A wire with two sharp bends

A hard-walled strip of width 1 has mitred corners. Its centre line comes from infinity, turns 120° left at A, runs 3.5, turns 75° right at B, and goes on for ever. Bound the eigenvalues λₙ of −∇² below the continuum's edge π².

Bounds are rounded outwards (lower ones down, upper ones up). Gaps and binding energies come from the printed numbers.

A 60° sector of radius 2 fits into the outer corner at A, out to the inner corner. The first zero of J₃ is below 6.381, so λ₁ ≤ (6.381/2)² ≤ 10.18, too high to show binding.

Let the two leads start 1/4 beyond the first and last inner corners. Cut each lead off. A hard wall at the cut raises the levels. A Robin wall with the coefficient κ = √(t − ε), where t is that lead's threshold, can only lower any level that lies below the energy ε. With ε at the edge, finite elements (Lehmann–Goerisch from below, Ritz from above) bracket the count:

lead kept, in widths | Robin levels ≥ | hard levels ≤ | count | time
0 | 7.495, 9.192, 11.51 | 8.551, 10.58 | 1 to 2 | 0.4 s
1/2 | 7.801, 9.369, 11.20 | 8.051, 9.992 | 1 to 2 | 0.2 s
3/2 | 7.903, 9.491, 10.49 | 7.927, 9.651, 11.39 | 2 | 0.2 s

Putting ε at each level gives the lower bounds below, and trial tails that decay at the rate κ give the upper ones. Binding is the edge minus the upper bound.

n | κ | lower | upper | binding/edge | gap/binding
1 | 1.396 | 7.9122 | 7.9174 | 19.8% | 0.27%
2 | 0.562 | 9.55312 | 9.55353 | 3.20% | 0.13%

So exactly two levels lie below the edge. By the same method, a lone bend has its lowest level in [9.5159, 9.5166] at 75° and [7.9131, 7.9186] at 120°. So by the upper bounds λ₁ binds 1.00 times as strongly as the sharpest bend alone. The table gives the trial probabilities (uncertified).

n | AB | both ends
1 | 50.0% | 50.0%
2 | 43.0% | 57.0%